Moment hierarchy for the transverse-field Ising ferromagnet on a 1/3-depleted simple cubic lattice, J = (−0.5, −1, −0.6), h = 1.2

Spins 1/2 with Pauli matrices X, Y, Z sit on an infinite simple cubic lattice with 1/3 of its sites removed. Its 3D cell has four sites (A, B, C1, C2), and B(−1,0,0) is B shifted by (−1,0,0) cells. Each cell's seven bonds form three symmetry classes:
class 1, J₁ = −0.5: A–B, A–B(−1,0,0), A–B(0,−1,0), A–B(−1,−1,0) (making sheets)
class 2, J₂ = −1: C1–C2 (making dimers)
class 3, J₃ = −0.6: A–C1, A–C2(0,0,−1) (making three-site paths)
H = Σ J ZᵢZⱼ − h Σ Xᵢ counts each bond once, with h = 1.2. Bound the ground-state energy per site, e.

Bounds and proved ranges are rounded outwards (lower ends down, upper ends up). Gaps and percentages come from the printed numbers.

Let z₁, z₂, z₃ be the means of ⟨ZZ⟩ over each class and x(A), x(B), x(C) those of ⟨X⟩ over each letter's sites. Then e = −0.5 z₁ − 0.25 z₂ − 0.3 z₃ − 0.3 x(A) − 0.3 x(B) − 0.6 x(C). Squares give a first bound. Products are symmetrized, so that anticommuting strings cancel, and a string outside H is bounded by ±1.
Call A site 0 and B, B(−1,0,0), B(0,−1,0), B(−1,−1,0), C1, C2(0,0,−1) sites 1 to 6, with T₁ = Z₀Z₁+Z₀Z₂+Z₀Z₃+Z₀Z₄, T₂ = Z₀Z₅+Z₀Z₆ and T₃ = X₀. For V = −1.3 + 0.2 T₁ + T₃,
  0 ≤ V² = 1.69 − 0.52 T₁ − 2.6 T₃ + 0.04 T₁² + 0.4 T₁T₃ + T₃².
On average T₁ = 4z₁, T₃ = x(A), T₁² ≤ 16, T₁T₃ = 0 and T₃² = 1, so −2.08 z₁ − 2.6 x(A) ≥ −3.33.
Call B site 0 and A, A(1,0,0), A(0,1,0), A(1,1,0) sites 1 to 4, with T₁ = Z₀Z₁+Z₀Z₂+Z₀Z₃+Z₀Z₄ and T₂ = X₀. For V = −1.3 + 0.2 T₁ + T₂,
  0 ≤ V² = 1.69 − 0.52 T₁ − 2.6 T₂ + 0.04 T₁² + 0.4 T₁T₂ + T₂².
On average T₁ = 4z₁, T₂ = x(B), T₁² ≤ 16, T₁T₂ = 0 and T₂² = 1, so −2.08 z₁ − 2.6 x(B) ≥ −3.33.
Call C1 site 0 and C2, A sites 1 to 2, with T₁ = Z₀Z₁, T₂ = Z₀Z₂ and T₃ = X₀. For V = −1.3 + 0.4 T₁ + 0.5 T₂ + T₃,
  0 ≤ V² = 1.69 − 1.04 T₁ − 1.3 T₂ − 2.6 T₃ + 0.16 T₁² + 0.4 T₁T₂ + 0.8 T₁T₃ + 0.25 T₂² + T₂T₃ + T₃².
On average T₁ = z₂, T₂ = z₃, T₃ = x(C), T₁² = 1, T₁T₂ ≤ 1, T₁T₃ = 0, T₂² = 1, T₂T₃ = 0 and T₃² = 1, so −1.04 z₂ − 1.3 z₃ − 2.6 x(C) ≥ −3.5.
Multiplying by 3/26, 3/26 and 3/13 and adding gives e ≥ −1.57616 + R, with the remainder R = −0.02 z₁ − 0.01 z₂. Since z₁ ≤ 1 and z₂ ≤ 1, R ≥ −0.03. So e ≥ −1.6062.

Any state bounds e from above. These repeat a unit along the given cell vectors, perhaps with commuting or disjoint gates on top, so that interval arithmetic can evaluate them on the infinite lattice.
optimized unit | repeated by | e ≤
four unentangled spins | (1,0,0) (0,1,0) (0,0,1) | −1.4120
four spins with 7 commuting gates exp(−iθSᶻSᶻ), one a bond, in local axes | (1,0,0) (0,1,0) (0,0,1) | −1.4298
one 16-site cluster | (1,1,0) (1,−1,1) (1,−1,−1) | −1.4285
one 16-site cluster joined by four 4-site gates | (2,0,0) (0,2,0) (0,0,1) | −1.4304

The matrix ⟨P†Q⟩ over any list of operators is positive semidefinite in every state. A ground state averaged over symmetries keeps its energy, so entries can be equated under translations and 16 point operations, and many vanish or coincide by spin symmetries and time reversal. Optimizing over the remaining entries, or moments, is a semidefinite program, whose dual certificate is verified in interval arithmetic. Lists are centred on A, B and C1, with 1 included, and reach is the sum of an operator's sites' distances from the centre, in bonds. For example, with A, B, C1, B(−1,0,0) as sites 0 to 3, the matrix's real part includes
P \ Q | Z₀ | Z₁ | Z₂ | Z₃ | iY₀
Z₀ | 1 | z₁ | z₃ | z₁ | x(A)
Z₁ | z₁ | 1 | ⟨Z₁Z₂⟩ | ⟨Z₁Z₃⟩ | 0
Z₂ | z₃ | ⟨Z₁Z₂⟩ | 1 | ⟨Z₁Z₂⟩ | 0
Z₃ | z₁ | ⟨Z₁Z₃⟩ | ⟨Z₁Z₂⟩ | 1 | 0
iY₀ | x(A) | 0 | 0 | 0 | 1

rung | operators added (how many at each centre) | moments | e ≥ | relative gap to −1.4304 | seconds
1 | X, Y, Z to reach 1 (21+15+9); H's own bond strings to reach 1 (6+4+2) | 42 | −1.4818 | 3.6% | <0.1
2 | X, Y, Z to reach 2 (51+63+27); H's own bond strings to reach 3 (20+24+8) | 188 | −1.4564 | 1.8% | 0.1
3 | other Pauli strings on bonds to reach 1 (48+32+16) | 344 | −1.4405 | 0.71% | 0.2
4 | products of spins two steps apart to reach 2 (225+198+63) | 1304 | −1.4354 | 0.35% | 2
5 | X, Y, Z to reach 3 (141+123+69); three-spin products to reach 2 (405+162+27) | 3570 | −1.4331 | 0.19% | 31
Three-spin products live on connected triples.

Starting from rung 4's −1.4354, each group of operators is either dropped or extended by one shell, and the extensions' gains were used to choose rung 5:
operators | e ≥ if dropped | next reach (how many) | moments | e ≥ if extended
X, Y, Z | −1.4363 | 3 (141+123+69) | 2149 | −1.4339
H's own bond strings | −1.4360 | 5 (58+52+26) | 1772 | −1.4354
other Pauli strings on bonds | −1.4373 | 3 (160+192+64) | 2720 | −1.4341
products of spins two steps apart | −1.4405 | not run | – | –
three-spin products | absent | 2 (405+162+27) | 1571 | −1.4342
Dropping products of spins two steps apart costs most, 0.0051 or 102% of that rung's gap. Of the extensions that were run, that of X, Y, Z gains most, 0.0015 or 30% of that rung's gap.

Rung 5 raises the −1.6062 worked out above to −1.4331, with a separate certificate that isn't printed. So −1.4331 ≤ e ≤ −1.4304, which is 0.0184 to 0.0211 below the unentangled state's −1.4120. Quantum Monte Carlo on 1024 sites at temperature 1/10 gives an uncertified −1.4313 ± 0.0004. Minimizing and maximizing a mean under rung 4 and e ≤ −1.4304 bounds it too.
symmetry-averaged mean | rung 5, uncertified | best trial state | proved range
z₁ | 0.708 | 0.721 | 0.583 to 0.795
z₂ | 0.550 | 0.552 | 0.432 to 0.656
z₃ | 0.573 | 0.579 | not run
x(A) | 0.490 | 0.474 | not run
x(B) | 0.591 | 0.575 | not run
x(C) | 0.742 | 0.739 | 0.653 to 0.827
ZZ on A–A(1,0,0) (2 steps) | 0.746 | not run | 0.584 to 0.848
ZZ on A–C2 (2 steps) | 0.555 | not run | 0.425 to 0.664
ZZ on A–C1(1,0,0) (3 steps) | 0.539 | not run | 0.381 to 0.657
ZZ on A–B(1,0,0) (3 steps) | 0.695 | not run | not run
ZZ on A–C2(1,0,0) (4 steps) | 0.539 | not run | not run

At other values of h, rung 4 and a state with commuting gates, its repeating unit and angles chosen afresh for each row, give these bounds, beside some of the rung's uncertified means:
h | e ≥ | e ≤ | relative gap | x(A) | x(B) | x(C) | ZZ on A–A(1,0,0)
0.45 | −1.1028 | −1.1026 | 0.018% | 0.15 | 0.22 | 0.29 | 0.98
0.7 | −1.1791 | −1.1784 | 0.059% | 0.24 | 0.34 | 0.45 | 0.94
0.95 | −1.2901 | −1.2879 | 0.17% | 0.36 | 0.47 | 0.61 | 0.87
1.45 | −1.6137 | −1.6022 | 0.72% | 0.67 | 0.74 | 0.85 | 0.53
1.7 | −1.8209 | −1.8034 | 0.97% | 0.82 | 0.86 | 0.91 | 0.30
2.2 | −2.2832 | −2.2744 | 0.39% | 0.94 | 0.96 | 0.96 | 0.10